The lowest energy per electron in the attractive Hubbard model on a chain with triangles and four sites per cell

Spin-½ electrons move on an infinite one-dimensional lattice with sites A, B, C and D in each cell. Each cell's bonds, with the far end's cell offset in brackets, are of three types:
  α: A–B
  β: A–D, B–D, D–A(1), D–B(1)
  γ: C–D
Coordination numbers are 3 for A and B, 1 for C, and 5 for D.

  H = −Σ_bonds t T_ij + Σ_sites U d_i,

with T_ij = Σ_σ (c†_iσ c_jσ + h.c.), n_i = n_i↑ + n_i↓ and d_i = n_i↑ n_i↓. Here t = 1 and U = −4. What is the least x = x_c for which H + xN ≥ 0 at every electron number N? Then −x_c is the infimum of the energy per electron.

Bounds are rounded outwards (lower ones down, upper ones up), and Lanczos's values of Δ up; a tiny safety margin can shift even round values. Percentages come from the printed bounds.

A lower bound on x_c. A pair of energy Δ shows that x_c ≥ −Δ/2. At wave number k the one-electron levels solve ε⁴ − (6 + 4 cos k)ε² + (4 + 4 cos k)ε + 1 = 0. Apply 2 c†_A↑ c†_A↓ + 2 c†_B↑ c†_B↓ + 3 c†_D↑ c†_D↓, summed over the cells R with phase exp(ikR) at k = 0, to the empty lattice. Lanczos's recursion from this state has the diagonal elements −4, −2.08, ≈0.068580, ≈−1.2606, ≈−1.0760 and squared couplings 250/17, ≈10.088, ≈10.542, ≈7.2933. Numbers marked ≈ are rounded from exact fractions, which the later steps use. Two vectors give Δ = −3.04 − √(0.9216 + 250/17) ≤ −6.9931, and further ones −7.5485, −7.6999 and −7.7384.
A larger basis has every configuration, up to translation, that H reaches in a few steps from a pair within one site. With 142 of them, the lowest Δ is about −7.761 at k = 0, −7.721 at π/6, −7.601 at π/3, −7.407 at π/2, −7.145 at 2π/3, −6.826 at 5π/6 and −6.486 at π. At k = 0 the proved bounds are:
steps | configurations | x_c is at least
1 | 16 | 3.5385
2 | 34 | 3.7928
3 | 46 | 3.8527
4 | 66 | 3.8718
6 | 98 | 3.8796
9 | 142 | 3.8805
12 | 194 | 3.8806
One electron at k = 0 has energy at most −3.4939, so x_c ≥ 3.4939, which is no better.

An upper bound. Spread the terms of one cell of H + xN over equivalent places in a cluster operator h, or in several (I, II, …). The whole is then a positive sum of symmetric copies of these, so if the empty state is lowest in each, it is an exact ground state. The table has the least x for which this was proved, with each type of term's total shared equally and with the shares optimized. In equal sharing, each of several clusters counts once for every symmetric copy that it has per cell. The equivalent sites are A ~ B. Sites are named by position, so B1 is site B of cell 1.
row | sites | bonds | equal weights | optimized | excess over 3.8806 | seconds
(a) | A0 B0; C0 D0; A0 D0 | 1α; 1γ; 1β | 5.001 | 4.610 | 19% | <0.1
(b) | A0 B0 D0; A0 C0 D0 | 1α 2β; 1β 1γ | 5.423 | 4.367 | 13% | <0.1
(c) | A0 B0 C0 D0 | 1α 2β 1γ | 4.345 | 4.345 | 12% | <0.1
(d) | C0 D0 A1 B1 D1 | 1α 4β 1γ | 4.182 | 4.162 | 7.3% | <0.1
(e) | A0 B0 C0 D0 A1 B1 | 2α 4β 1γ | 4.132 | 4.132 | 6.5% | 0.1
(f) | C0 D0 A1 B1 C1 D1 | 1α 4β 2γ | 4.157 | 4.157 | 7.1% | 0.1
(g) | A0 B0 C0 D0 A1 B1 D1 | 2α 6β 1γ | 4.392 | 4.029 | 3.8% | 0.7
(h) | D0 A1 B1 C1 D1 A2 B2 D2 | 2α 8β 1γ | 4.416 | 3.978 | 2.5% | 3

Row (a), with sites numbered from 1 as listed, has bonds α 12 in I, γ 12 in II and β 12 in III. At x = 4.62, take
  h on I = −T_12 − 1.12(d_1 + d_2)/2 + 2.307(n_1 + n_2)/2.
  h on II = −T_12 − 4 d_1 + 0.016 d_2 + 4.62 n_1 + 0.219 n_2.
  h on III = −4 T_12 − 6.88 d_1 − 4.016 d_2 + 6.933 n_1 + 4.401 n_2.
With 1, 2, … electrons the lowest levels are all positive: about 0.15, 0.008, 1.90, 3.49 on I; 0.002, 0.005, 4.25, 5.69 on II; 1.47, 0.02, 7.55, 11.77 on III. So x_c ≤ 4.62. The table's 4.610 has a separate certificate, not shown, with less rounded coefficients.

Row (b) has bonds α 12, β 13 23 in I and β 13, γ 23 in II. At x = 4.37, take
  h on I = −T_12 − 4(T_13 + T_23)/2 − 8(d_1 + d_2)/2 − 4.021 d_3 + 8.737(n_1 + n_2)/2 + 4.139 n_3.
  h on II = −T_23 − 4 d_2 + 0.021 d_3 + 0.003 n_1 + 4.37 n_2 + 0.231 n_3.
The levels are all positive: about 0.90, 0.004, 4.24, 6.25, 11.13, 13.73 on I; 0.002, 0.004, 0.007, 0.01, 3.92, 5.23 on II. So x_c ≤ 4.37. The table's 4.367 has a separate certificate.

Row (d) has bonds α 34, β 23 24 35 45, γ 12. At x = 4.17, take
  h = −T_34 − 3.148(T_23 + T_24)/2 − 0.852(T_35 + T_45)/2 − T_12 − 8(d_3 + d_4)/2 − 4 d_1 − 4.451 d_2 + 0.451 d_5 + 8.34(n_3 + n_4)/2 + 4.17 n_1 + 3.967 n_2 + 0.203 n_5.
The levels are all positive: about 0.005, 0.01, 0.44, 1.12, 4.49, 5.47, 9.43, 11.13, 15.36, 17.36. So x_c ≤ 4.17. The table's 4.162 has a separate certificate.

Row (e) has bonds α 12 56, β 14 24 45 46, γ 34. At x = 4.14, take
  h = −(T_12 + T_56)/2 − 4(T_14 + T_24 + T_45 + T_46)/4 − T_34 − 8(d_1 + d_2 + d_5 + d_6)/4 − 4 d_3 − 4 d_4 + 8.28(n_1 + n_2 + n_5 + n_6)/4 + 4.14 n_3 + 4.14 n_4.
The levels are all positive: about 0.41, 0.01, 1.21, 1.61, 3.52, 4.22, 6.14, 6.86, 10.04, 10.77, 14.95, 17.12. So x_c ≤ 4.14. The table's 4.132 has a separate certificate.

Row (h) is best, and equal weights reach only 4.132. Result: 3.8806 ≤ x_c ≤ 3.978. So no larger complex can lie more than 0.0974 per electron below the best of the trial states. The upper bound comes from row (h), by a separate certificate that is not shown.